Critical couplings of the well r/(1 + r)⁵, from Birman–Schwinger traces

In the continuum in three dimensions, H = −∇² − g v(r) (ħ = 1, mass ½), with v(r) = r/(1 + r)⁵. Bound states with ℓ = 0 appear at couplings g₁ < g₂ < …. Bound the first two from the sums Tₙ = Σⱼ gⱼ⁻ⁿ, then repeat for v multiplied by 1/(1 + r)² and for v multiplied by r/(1 + r).

Bounds are rounded outwards (lower ones down, upper ones up). Percentages come from the printed numbers.

At zero energy the reduced radial function obeys f″ = −g v f. Starting from f(∞) = 1, it is regular when the Jost function D(g), its value at r = 0, vanishes. With y = 1 + r and f = Σ(−g)ⁿfₙ, f₀ = 1, the step from v fₙ to fₙ₊₁ turns y^(−p) into y^(2−p)/((p − 1)(p − 2)). With D = Σ(−g)ⁿdₙ:

v f₀ = 1/y⁴ − 1/y⁵
f₁ = 1/(6y²) − 1/(12y³)
d₁ = 1/6 − 1/12 = 1/12 ≈ 0.08333333
v f₁ = 1/(6y⁶) − 1/(4y⁷) + 1/(12y⁸)
f₂ = 1/(120y⁴) − 1/(120y⁵) + 1/(504y⁶)
d₂ = 1/120 − 1/120 + 1/504 = 1/504 ≈ 0.001984127
v f₂ = 1/(120y⁸) − 1/(60y⁹) + 13/(1260y¹⁰) − 1/(504y¹¹)
f₃ = 1/(5040y⁶) − 1/(3360y⁷) + 13/(90720y⁸) − 1/(45360y⁹)
d₃ = 1/5040 − 1/3360 + 13/90720 − 1/45360 = 1/45360 ≈ 0.00002204586
v f₃ = 1/(5040y¹⁰) − 1/(2016y¹¹) + 1/(2268y¹²) − 1/(6048y¹³) + 1/(45360y¹⁴)
f₄ = 1/(362880y⁸) − 1/(181440y⁹) + 1/(249480y¹⁰) − 1/(798336y¹¹) + 1/(7076160y¹²)
d₄ = 1/362880 − 1/181440 + 1/249480 − 1/798336 + 1/7076160 = 1/7076160 ≈ 1.413196×10⁻⁷
d₅ = 1/1698278400, d₆ = 1/580811212800

Decimals are shown rounded, and later steps use unrounded values. D is the determinant Π(1 − g/gⱼ) of a positive kernel, so T₁ = d₁, T₂ = d₁T₁ − 2d₂, and so on by Newton's identities:

T₂ = 1/144 − 1/252 = 1/336 ≈ 0.002976190
T₃ = 1/4032 − 1/6048 + 1/15120 = 1/6720 ≈ 0.0001488095
T₄ = 1/80640 − 1/169344 + 1/544320 − 1/1769040 = 19/2446080 ≈ 7.767530×10⁻⁶
T₅ ≈ 4.088174×10⁻⁷, T₆ ≈ 2.155513×10⁻⁸

Positivity means Tₙ^(−1/n) < g₁ < Tₙ₋₁/Tₙ. By Bonferroni's inequalities, the first zero of D cut off at order n is a lower bound for odd n and an upper one for even n. A validated node count gives 18.956265 < g₁ < 18.956266, and brackets give each printed bound's relative error, from the middle of that interval.

n | Tₙ^(−1/n) | Tₙ₋₁/Tₙ | zero at order n
1 | 12.0 (37%) | none | 12.0 (37%)
2 | 18.33 (3.3%) | 28.0 (48%) | none
3 | 18.870 (0.46%) | 20.0 (5.5%) | 18.43 (2.8%)
4 | 18.942 (0.075%) | 19.16 (1.1%) | 19.006 (0.26%)
5 | 18.9537 (0.014%) | 19.000 (0.23%) | 18.9535 (0.015%)
6 | 18.95577 (0.0026%) | 18.9662 (0.052%) | 18.95638 (0.00060%)

Four traces also define a 2×2 Ritz problem, (T₁ − gT₂)(T₃ − gT₄) = (T₂ − gT₃)², or g² − 210g + 3640 = 0. Its roots G₁ ≈ 19.064 and G₂ ≈ 190.94 give g₁ ≤ 19.07, 1.8 times closer than T₃/T₄, and g₂ ≤ 191. Taking G₂⁻⁴ ≈ 7.52×10⁻¹⁰ out of T₄ raises that trace's bound from 18.94214 to g₁ ≥ 18.94260, which removes 3.3% of its error. Taking G₁⁻² ≈ 0.0027515 out of T₂ gives g₂ ≥ 66.7, which is 19% below the node count's g₂ ≈ 81.887.

For v multiplied by 1/(1 + r)²:
v f₀ = 1/y⁶ − 1/y⁷
f₁ = 1/(20y⁴) − 1/(30y⁵)
d₁ = 1/20 − 1/30 = 1/60 ≈ 0.01666667
v f₁ = 1/(20y¹⁰) − 1/(12y¹¹) + 1/(30y¹²)
f₂ = 1/(1440y⁸) − 1/(1080y⁹) + 1/(3300y¹⁰)
d₂ = 1/1440 − 1/1080 + 1/3300 = 17/237600 ≈ 0.00007154882
v f₂ = 1/(1440y¹⁴) − 7/(4320y¹⁵) + 73/(59400y¹⁶) − 1/(3300y¹⁷)
f₃ = 1/(224640y¹²) − 1/(112320y¹³) + 73/(12474000y¹⁴) − 1/(792000y¹⁵)
d₃ = 1/224640 − 1/112320 + 73/12474000 − 1/792000 = 179/1297296000 ≈ 1.379793×10⁻⁷
d₄ = 499/3315375360000
T₂ = 1/3600 − 17/118800 = 1/7425 ≈ 0.0001346801
T₃ = 1/445500 − 17/14256000 + 179/432432000 = 317/216216000 ≈ 1.466126×10⁻⁶
T₄ = 317/12972960000 − 17/1764180000 + 179/77837760000 − 499/828843840000 ≈ 1.649685×10⁻⁸
Then g² − 1072.207g + 87126.42 = 0, so 88.238 ≤ g₁ ≤ 88.58 and, from T₂, 372 ≤ g₂ ≤ 984.

For v multiplied by r/(1 + r):
v f₀ = 1/y⁴ − 2/y⁵ + 1/y⁶
f₁ = 1/(6y²) − 1/(6y³) + 1/(20y⁴)
d₁ = 1/6 − 1/6 + 1/20 = 1/20 = 0.05
v f₁ = 1/(6y⁶) − 1/(2y⁷) + 11/(20y⁸) − 4/(15y⁹) + 1/(20y¹⁰)
f₂ = 1/(120y⁴) − 1/(60y⁵) + 11/(840y⁶) − 1/(210y⁷) + 1/(1440y⁸)
d₂ = 1/120 − 1/60 + 11/840 − 1/210 + 1/1440 = 1/1440 ≈ 0.0006944444
v f₂ = 1/(120y⁸) − 1/(30y⁹) + 23/(420y¹⁰) − 1/(21y¹¹) + 47/(2016y¹²) − 31/(5040y¹³) + 1/(1440y¹⁴)
f₃ = 1/(5040y⁶) − 1/(1680y⁷) + 23/(30240y⁸) − 1/(1890y⁹) + 47/(221760y¹⁰) − 31/(665280y¹¹) + 1/(224640y¹²)
d₃ = 1/5040 − 1/1680 + 23/30240 − 1/1890 + 47/221760 − 31/665280 + 1/224640 = 1/224640 ≈ 4.451567×10⁻⁶
v f₃ = 1/(5040y¹⁰) − 1/(1008y¹¹) + 13/(6048y¹²) − 1/(378y¹³) + 193/(95040y¹⁴) − 19/(19008y¹⁵) + 17/(54912y¹⁶) − 1/(18018y¹⁷) + 1/(224640y¹⁸)
f₄ = 1/(362880y⁸) − 1/(90720y⁹) + 13/(665280y¹⁰) − 1/(49896y¹¹) + 193/(14826240y¹²) − 19/(3459456y¹³) + 17/(11531520y¹⁴) − 1/(4324320y¹⁵) + 1/(61102080y¹⁶)
d₄ = 1/61102080 ≈ 1.636605×10⁻⁸
T₂ = 1/400 − 1/720 = 1/900 ≈ 0.001111111
T₃ = 1/18000 − 1/28800 + 1/74880 = 1/29250 ≈ 0.00003418803
T₄ = 1/585000 − 1/1296000 + 1/4492800 − 1/15275520 = 49/44752500 ≈ 1.094911×10⁻⁶
Then g² − 351g + 9945 = 0, so 30.914 ≤ g₁ ≤ 31.09 and, from T₂, 114 ≤ g₂ ≤ 320.

In these two cases node counts give g₁ ≈ 88.272 and 30.933, and g₂ ≈ 446.19 and 139.53, so g₂/g₁ goes from 4.32 to 5.05 and 4.51. Bargmann's 1/T₁ now falls short of g₁ by 32% and 35%, and T₂^(−1/2) by 2.4% and 3.0%.